Exactly solvable pieces for the spin-5/2 Heisenberg model on the triangular kagome lattice, J = (1/2, 1)

Spins 5/2 sit on the infinite triangular kagome lattice (a kagome lattice with a small triangle set into each triangle). Its 2D cell has nine sites (A1 to A3, B1 to B6), and B5(0,−1) is B5 shifted by (0,−1) cells. Each cell's 18 bonds form two symmetry classes:
class 1, J₁ = 1/2: A1–B1, A1–B3, A1–B5(0,−1), A1–B6(0,−1), A2–B1, A2–B2, A2–B4, A2–B5, A3–B2, A3–B3, A3–B4(−1,0), A3–B6(−1,0) (making a connected net)
class 2, J₂ = 1: B1–B2, B1–B3, B2–B3, B4–B5, B4–B6, B5–B6 (making triangles)
H = Σ J Sᵢ·Sⱼ counts each bond once, with ħ = 1. Bound the ground-state energy per site, e.

Decimal bounds are rounded outwards (lower ones down, upper ones up). Gaps and percentages come from the printed numbers.

Let cₖ be the mean of ⟨S·S⟩ over class k. The classes have 4/3 and 2/3 bonds per site, so e = (2/3)c₁ + (2/3)c₂. An operator inequality on a small piece, averaged over its symmetry copies, constrains c₁ and c₂ in any state. Minimizing e under such constraints gives a lower bound. A piece's sites are numbered as listed, and a sum of spins shares its letter with its quantum number.

Single bonds allow −35/4 ≤ c₁, c₂ ≤ 25/4, so e ≥ −35/3, with the optimum c = (−35/4, −35/4).

Stars.
(a) On the four-arm star {B1, A1, A2, B2, B3}, K = S₂+S₃+S₄+S₅ and T = S₁+K give S₁·K = (1/2)T(T+1) − (1/2)K(K+1) − 35/8, with minimum −55/2 at (K, T) = (10, 15/2) (next −25 at (9, 13/2), then −45/2 at (8, 11/2)). Its bonds 1–2, 1–3 (class 1) and 1–4, 1–5 (class 2) give 2c₁ + 2c₂ ≥ −55/2, which the last optimum's −35 violates.
By (a), e = (1/3)(2c₁ + 2c₂) ≥ −55/6, now at c = (−55/8, −55/8).

Simplices.
(b) On the triangle {A2, B1, B2}, T = S₁+S₂+S₃ gives S₁·S₂ + S₁·S₃ + S₂·S₃ = (1/2)T(T+1) − 105/8, with minimum −51/4 at T = 1/2 (next −45/4 at 3/2, then −35/4 at 5/2). Its bonds 1–2, 1–3 (class 1) and 2–3 (class 2) give 2c₁ + c₂ ≥ −51/4, which the last optimum's −165/8 violates.
(c) The triangle {B1, B2, B3} has the levels of (b). Its three bonds of class 2 give 3c₂ ≥ −51/4, which the last optimum's −165/8 violates.
By (b) and (c), e = (1/3)(2c₁ + c₂) + (1/9)(3c₂) ≥ −17/4 − 17/12 = −17/3, now at c = (−17/4, −17/4).

Complete multipartite pieces gain nothing, as c = (−17/4, −17/4) still satisfies the one inequality kept for these pieces: 2c₁ + 2c₂ ≥ −30, from equal weights on the square {A1, B2, B1, B3} (opposite corners first).

Pieces with weighted inner bonds.
(d) On the braced square {A1, B2, B1, B3}, K = S₁+S₂, L = S₃+S₄ and T = K+L give K·L + 2S₃·S₄ = (1/2)T(T+1) + (1/2)L(L+1) − (1/2)K(K+1) − 35/2, with minimum −47/2 at (K, L, T) = (5, 2, 3) and (5, 3, 2) (next −43/2). Its bonds 1–3, 1–4 (class 1) and 2–3, 2–4, 3–4 (class 2), counted with their weights, give 2c₁ + 4c₂ ≥ −47/2, which the last optimum's −51/2 violates.
(e) On the bow tie {B1, A1, B3, A2, B2}, K = S₂+S₃, L = S₄+S₅, M = K+L and T = S₁+M give 6S₁·M + 5S₄·S₅ + 5S₂·S₃ = 3T(T+1) − 3M(M+1) + (5/2)L(L+1) + (5/2)K(K+1) − 455/4, with minimum −265/2 at (K, L, M, T) = (2, 2, 4, 3/2), (2, 3, 5, 5/2) and (3, 3, 6, 7/2) (next −255/2), up to swapping like groups of sites. Its bonds 1–2, 1–4, 2–3, 4–5 (class 1) and 1–3, 1–5 (class 2), counted with their weights, give 22c₁ + 12c₂ ≥ −265/2, which the last optimum's −289/2 violates.
By (d) and (e), e = (5/48)(2c₁ + 4c₂) + (1/48)(22c₁ + 12c₂) ≥ −235/96 − 265/96 = −125/24, now at c = (−31/8, −63/16).

Trial states give upper bounds.
Point the spins in a plane, with A1 at 0°, A2 at 120°, A3 at 240°, B1 at 240°, B2 at 0°, B3 at 120°, B4 at 0°, B5 at 240°, B6 at 120° in every cell. Then c₁ = (25/4)cos 120° and c₂ = (25/4)cos 120°, so e ≤ −25/6 < −4.1666.
Put B2, B3, B5 and B6 down and A1, A2, A3, B1 and B4 up in every cell. Then 8 of 12 and 4 of 6 bonds are antiparallel, so c = (−25/12, −25/12) and e ≤ −25/9 < −2.7777.
On each antiparallel bond, with i up and j down, now apply exp(−2iθ SˣᵢSʸⱼ), and write s = sin θ, u = cos θ. These gates commute, and a partner of spin S shortens a site's mean spin by u^(2S). Summing 2S over a site's partners gives m = 15 (A1, A3, B2, B3, B5, B6) and 10 (A2, B1, B4). With g = uᵐ⁻¹, a gated bond's ⟨S·S⟩ is multiplied by gᵢgⱼ + s(gᵢ + gⱼ), and any other's by u^(2S) for each partner that its ends don't share:
  c₁ = (25/24)u¹⁰ + (25/24)u¹⁵ − (25/24)u²³ − (25/8)u²⁸ − (25/24)su⁹ − (175/24)su¹⁴
  c₂ = (25/12)u¹⁰ − (25/6)u²³ − (25/6)su⁹ − (25/6)su¹⁴
At s = 0.1, c ≈ (−2.46534, −2.51725) and e ≤ −3.3217.
Or isolate the two-arm star {B1, A1, A2}, the triangle {A3, B2, B3} and the triangle {B4, B5, B6}, repeated in every cell. Rotation-averaged ground states make all other bonds vanish. On {B1, A1, A2}, K = S₂+S₃ and T = S₁+K give (1/2)S₁·K = (1/4)T(T+1) − (1/4)K(K+1) − 35/16, with minimum −15/2 at (K, T) = (5, 5/2). On {A3, B2, B3}, K = S₂+S₃ and T = S₁+K give (1/2)S₁·K + S₂·S₃ = (1/4)T(T+1) + (1/4)K(K+1) − 175/16, with minimum −19/2 at (K, T) = (1, 3/2). On {B4, B5, B6}, the levels are those of (b). So e ≤ (−15/2 − 19/2 − 51/4)/9 = −119/36 < −3.3055.

Each row keeps the pieces above it, except in the last column. Gaps run from the exact fractions above to the −25/6 of the coplanar state, relative to its magnitude.
pieces added | inequalities kept for these pieces (the strongest for each left side) | e ≥ | gap | e ≥ from these and single bonds
single bonds | 4 | −11.6667 | 180% | −11.6667
stars | 5 | −9.1667 | 120% | −9.1667
simplices | 2 | −5.6667 | 36% | −5.6667
complete multipartite pieces | 1 | −5.6667 | 36% | −10.0000
pieces with weighted inner bonds | 85 | −5.2084 | 25% | −5.2084
The last column also rests on:
  for complete multipartite pieces, e = (1/3)(2c₁ + 2c₂) ≥ −10
Of the inequalities kept in all rows together, 87 aren't printed above, as no bound in the table needs them.

So −5.2084 ≤ e ≤ −4.1666. The coplanar state, with c = (−25/8, −25/8), leaves slack 19/4 in (d) and 105/4 in (e). Multiplied by 5/48 and 1/48, that is 47.5% and 52.5% of the gap of 25/24. With e ≤ −25/6, single bonds and the lettered inequalities force −5.750 ≤ c₁ ≤ −2.000; −4.250 ≤ c₂ ≤ −0.500.

Varying J₁ alone also uses:
  8c₁ + 2c₂ ≥ −85/2, from weights 2 (1–2, 1–3, 1–4, 1–5) and 1 (2–3, 4–5) on the bow tie {A1, B1, B3, B5(0,−1), B6(0,−1)}
  24c₁ + 10c₂ ≥ −265/2, from weights 6 (1–2, 1–3, 1–4, 1–5) and 5 (2–3, 4–5) on the bow tie {A1, B1, B3, B5(0,−1), B6(0,−1)}
  32c₁ + 10c₂ ≥ −335/2, from weights 8 (1–2, 1–3, 1–4, 1–5) and 5 (2–3, 4–5) on the bow tie {A1, B1, B3, B5(0,−1), B6(0,−1)}
The bound is then a broken line:
J₁ | optimal c | e ≥
0 to 1/4 | (−13/4, −17/4) | −17/6 − (13/3)J₁
1/4 to 11/12 | (−31/8, −63/16) | −21/8 − (31/6)J₁
11/12 to 6/5 | (−265/68, −265/68) | −265/102 − (265/51)J₁
6/5 to 8/5 | (−35/8, −11/4) | −11/6 − (35/6)J₁
8/5 to 2 | (−45/8, 5/4) | 5/6 − (15/2)J₁